Closed-form bounds for a C₁₉H₁₅ radical with three hexagons in the Hubbard model

The molecule is C₁₉H₁₅, with the SMILES [CH2]c1cc(C=Cc2ccccc2)c2ccccc2c1. Its 19 carbons, numbered in that order, have one π orbital each, and the 21 bonds are 1–2–…–12, 13–14–…–19, 2–19, 4–13, 7–12 and 13–18. The Hamiltonian is H = −t Σ hᵢⱼ + U Σ nᵢ↑nᵢ↓, where hᵢⱼ = Σσ (c†ᵢσ cⱼσ + h.c.) hops along a bond. Here t = 1 and U = 8, so energies are in units of t.

We bracket E₀, the lowest energy of this finite lattice model with 19 π electrons, from the bond graph and its spectrum. Working figures are rounded, while bounds come from interval arithmetic.

Bounds are rounded outwards (lower ones down, upper ones up), and working figures to the nearest. Gaps and percentages come from the printed bounds.

The graph is bipartite, with the 10 atoms 1, 3, 5, 7, 9, 11, 13, 15, 17 and 19 on one sublattice and nine on the other, so by Lieb's theorem the ground state has spin 1/2. Its adjacency matrix A has one zero eigenvalue, and the others are ±x, where y = x² solves y⁹ − 21y⁸ + 182y⁷ − 850y⁶ + 2345y⁵ − 3938y⁴ + 3990y³ − 2315y² + 674y − 68 = 0. So x = 2.40096, 2.13860, 1.77932, 1.61944, 1.28657, 1.12392, 1, 0.87123 and 0.44241. Dropping the repulsion gives E₀ ≥ −2Σx ≥ −25.325.

At half filling the repulsion equals 4Σ(nᵢ − 1)². Shared equally among each atom's bonds, it leaves 21 dimers, whose lowest states are singlets at w/2 − √(w²/4 + 4), with w the mean of 8/degree over the two ends.

degrees | bonds | w | energy ≥
1 and 3 | 1 | 16/3 | −0.6667
2 and 2 | 8 | 4 | −0.8285
2 and 3 | 10 | 10/3 | −0.9368
3 and 3 | 2 | 8/3 | −1.0704

These add up to −18.8035. Give each atom all of its repulsion and half of each hop. Its d neighbours act as one orbital with hopping √d/2, so that star's lowest energy is 2 − √(4 + d). With one of degree 1, 13 of degree 2 and five of degree 3, E₀ ≥ −0.2361 − 13×0.4495 − 5×0.6458 = −9.3086.

Langer and Mattis's bound splits H − 38 by spin, into two copies of Tσ + 2Σsᵢ(nᵢσ − ½), where Tσ is one spin's hopping and sᵢ = 2nᵢ,−σ − 1 = ±1 is conserved. With s the diagonal matrix of those signs, each is at least −½tr√(A² + 4 − 2(As + sA)). Changing sign on one sublattice reverses only the last term, so by concavity it can be dropped:
E₀ ≥ 38 − tr√(A² + 4) ≈ 38 − 2(3.1248 + 2.9281 + 2.6769 + 2.5734 + 2.3781 + 2.2942 + 2.2361 + 2.1815 + 2.0483) − 2 = −8.8828, and the certified bound is E₀ ≥ −8.883.

For upper bounds, let the two spins fill the negative levels of −A with opposite staggered potentials ±Δ. At Δ = 3.7, with ω = √(x² + Δ²), each eigenvalue ±x contributes −x²/ω to the hopping energy and Δ/ω to the total staggered moment.

x | eigenvalues | ω | x²/ω | Δ/ω
2.40096 | 2 | 4.41074 | 1.30695 | 0.83886
2.13860 | 2 | 4.27359 | 1.07020 | 0.86578
1.77932 | 2 | 4.10560 | 0.77114 | 0.90121
1.61944 | 2 | 4.03888 | 0.64933 | 0.91610
1.28657 | 2 | 3.91730 | 0.42255 | 0.94453
1.12392 | 2 | 3.86694 | 0.32667 | 0.95683
1.00000 | 2 | 3.83275 | 0.26091 | 0.96536
0.87123 | 2 | 3.80119 | 0.19969 | 0.97338
0.44241 | 2 | 3.72636 | 0.05252 | 0.99293
0.00000 | 1 | 3.70000 | 0.00000 | 1.00000

The hopping energy is −10.11992, and the moment per atom is m = 0.932103. Each atom's double occupancy is (1 − mᵢ²)/4, and uneven moments only lower the total, so this spin-density wave's repulsion is at most 38(1 − m²) ≈ 4.98499, and E₀ ≤ −5.134. A self-consistent unrestricted determinant reaches −5.143, with |n↑ − n↓| = 0.97 (1), 0.94 (3, 5, 6, 8, 9, 10, 11, 12, 14, 15, 16, 17, 19) and 0.91 (2, 4, 7, 13, 18) on the atoms in brackets.

A product of singlets puts the six-electron ground state on the hexagons {2, 3, 4, 13, 18, 19} and {7, 8, 9, 10, 11, 12} (at most −2.0481 each) and the two-electron one on 5–6, 14–15 and 16–17 (4 − √20 = −0.4721 each), and leaves one electron on atom 1. The other six bonds average to zero, so E₀ ≤ −5.512.

With the product of singlets, −8.883 ≤ E₀ ≤ −5.512, a gap of 61% of that state's binding energy from separate atoms. The ground state is also a trial state at any other U′, with energy E₀ + (U′ − 8)D, where D = Σ⟨nᵢ↑nᵢ↓⟩. Langer and Mattis's bound is −14.678 at U′ = 3.5 and −3.350 at U′ = 24.5, so (−3.350 + 5.512)/16.5 ≤ D ≤ (−5.512 + 14.678)/4.5. The mean double occupancy D/19 therefore lies between 0.006 and 0.108.